Three strictly correlated electrons in a nanocrystal of 14 cubes

In continuous space, the density ρ is constant on unit cubes, listed with their lowest corners: A (1,1,0) 0.3, B (1,1,1) 0.25, C (1,2,1) 0.1, D (2,2,1) 0.1, E (1,0,2) 0.3, F (0,1,2) 0.3, G (1,1,2) 0.2, H (0,2,2) 0.35, J (1,2,2) 0.1, K (1,3,2) 0.3, L (0,0,3) 0.25, M (1,0,3) 0.1, P (1,1,3) 0.1, Q (1,2,3) 0.25. Pairs at distance d repel with w = 1/d. V is the least mean repulsion of any plan, a joint distribution of the 3 positions with density ρ.

Bounds on V are rounded outwards (lower ones down, upper ones up). Gaps come from the printed numbers.

With ∫rρ = (3.7, 5.35, 7.15) and ∫r²ρ = 37.50, the mean d² of a pair is at most (37.50 − 93.44/3) ≈ 6.35, which would need a fixed centre of mass. As w is falling and convex in d², V ≥ 1.190.

A plan on cell centres becomes a continuous one, with the same distances, when all particles slide together across their cells. This one gives V ≤ 1.412:
probability | cells | d² | repulsion, rounded
0.15 | AFQ | 5, 10, 3 | 0.447 + 0.316 + 0.577 = 1.340
0.05 | AGH | 4, 6, 2 | 0.500 + 0.408 + 0.707 = 1.615
0.1 | AJL | 5, 11, 6 | 0.447 + 0.302 + 0.408 = 1.157
0.05 | BFK | 2, 5, 5 | 0.707 + 0.447 + 0.447 = 1.601
0.1 | BHM | 3, 5, 6 | 0.577 + 0.447 + 0.408 = 1.432
0.1 | BHP | 3, 4, 3 | 0.577 + 0.500 + 0.577 = 1.654
0.1 | CEQ | 5, 4, 5 | 0.447 + 0.500 + 0.447 = 1.394
0.1 | DEH | 6, 5, 5 | 0.408 + 0.447 + 0.447 = 1.302
0.1 | EFK | 2, 9, 5 | 0.707 + 0.333 + 0.447 = 1.487
0.15 | GKL | 4, 3, 11 | 0.500 + 0.577 + 0.302 = 1.379

For a lower bound, take any plan and round each coordinate up or down at random, independently and without bias, to a mesh of spacing h. That adds a variance of h²/6 on average, so if w″ ≤ κ the repulsion rises by at most κh²/6 for each pair and axis, or 3κh²/2 in all. Lowering 1/d to (3c² − d²)/(2c³) for d < c makes κ = 2/c³. Whatever the plan, each cell's weight goes equally to its corners, giving node occupations m. So for any potential u on the nodes, the rounded plan costs at least the mesh bound, Σmu + min(repulsion − Σu), minimized over all their configurations. For h = 1 and c = 2.6, with an optimal u rounded:
y = 1, z = 0, x = 1, 2: m = 0.0375, 0.0375; u = 0.039, 0.012
y = 2, z = 0, x = 1, 2: m = 0.0375, 0.0375; u = 0.071, 0.041
y = 1, z = 1, x = 1, 2: m = 0.06875, 0.06875; u = 0.232, 0.179
y = 2, z = 1, x = 1, 2, 3: m = 0.08125, 0.09375, 0.0125; u = 0.28, 0.236, 0.097
y = 3, z = 1, x = 1, 2, 3: m = 0.0125, 0.025, 0.0125; u = 0.192, 0.153, 0.054
y = 0, z = 2, x = 1, 2: m = 0.0375, 0.0375; u = 0.174, 0.133
y = 1, z = 2, x = 0, 1, 2: m = 0.0375, 0.13125, 0.09375; u = 0.257, 0.362, 0.317
y = 2, z = 2, x = 0, 1, 2, 3: m = 0.08125, 0.1625, 0.09375, 0.0125; u = 0.312, 0.431, 0.377, 0.185
y = 3, z = 2, x = 0, 1, 2, 3: m = 0.04375, 0.10625, 0.075, 0.0125; u = 0.23, 0.325, 0.276, 0.115
y = 4, z = 2, x = 1, 2: m = 0.0375, 0.0375; u = 0.122, 0.09
y = 0, z = 3, x = 0, 1, 2: m = 0.03125, 0.08125, 0.05; u = 0.09, 0.163, 0.13
y = 1, z = 3, x = 0, 1, 2: m = 0.06875, 0.15625, 0.0875; u = 0.251, 0.351, 0.306
y = 2, z = 3, x = 0, 1, 2: m = 0.08125, 0.1625, 0.08125; u = 0.301, 0.403, 0.362
y = 3, z = 3, x = 0, 1, 2: m = 0.04375, 0.125, 0.08125; u = 0.217, 0.311, 0.268
y = 4, z = 3, x = 1, 2: m = 0.0375, 0.0375; u = 0.122, 0.09
y = 0, z = 4, x = 0, 1, 2: m = 0.03125, 0.04375, 0.0125; u = 0, 0.06, 0.02
y = 1, z = 4, x = 0, 1, 2: m = 0.03125, 0.05625, 0.025; u = 0.118, 0.203, 0.165
y = 2, z = 4, x = 1, 2: m = 0.04375, 0.04375; u = 0.257, 0.211
y = 3, z = 4, x = 1, 2: m = 0.03125, 0.03125; u = 0.178, 0.13
Rounded down, Σmu is 0.7645 and the minimum is 0.3615, with particles at (1, 1, 1), (1, 3, 2) and (1, 1, 4).

Finer meshes, with upper bounds from sliding plans across cells of side h (the best of which stands for V in gap/V), give
h | nodes | c | mesh bound | 3κh²/2, rounded up | V ≥ | V ≤ | gap/V | time
1 | 51 | 2.6 | 1.126 | 0.171 | 0.955 | 1.412 | 35% | 0.05 s
1/2 | 235 | 2.3 | 1.220 | 0.062 | 1.158 | 1.311 | 12% | 1 s
None of these lower bounds beats the first one, from the moments.

Averages over the finest plan (uncertified):
one electron in | the others' centre | nearest neighbour
A, around (1.5, 1.5, 0.5) | (1.1, 1.9, 2.8) | 2.4
B, around (1.5, 1.5, 1.5) | (1.0, 1.9, 3.1) | 2.0
C, around (1.5, 2.5, 1.5) | (1.2, 1.4, 2.9) | 2.0
D, around (2.5, 2.5, 1.5) | (0.9, 1.5, 2.7) | 2.3
E, around (1.5, 0.5, 2.5) | (1.2, 2.4, 2.3) | 2.0
F, around (0.5, 1.5, 2.5) | (1.7, 2.1, 2.4) | 1.9
G, around (1.5, 1.5, 2.5) | (0.9, 2.0, 2.3) | 1.9
H, around (0.5, 2.5, 2.5) | (1.6, 1.3, 2.3) | 1.9
J, around (1.5, 2.5, 2.5) | (1.1, 1.1, 2.1) | 1.9
K, around (1.5, 3.5, 2.5) | (1.1, 1.2, 2.4) | 2.1
L, around (0.5, 0.5, 3.5) | (1.4, 2.2, 2.1) | 2.2
M, around (1.5, 0.5, 3.5) | (1.1, 2.2, 2.0) | 2.3
P, around (1.5, 1.5, 3.5) | (1.2, 2.0, 1.7) | 2.0
Q, around (1.5, 2.5, 3.5) | (1.1, 1.5, 2.0) | 2.1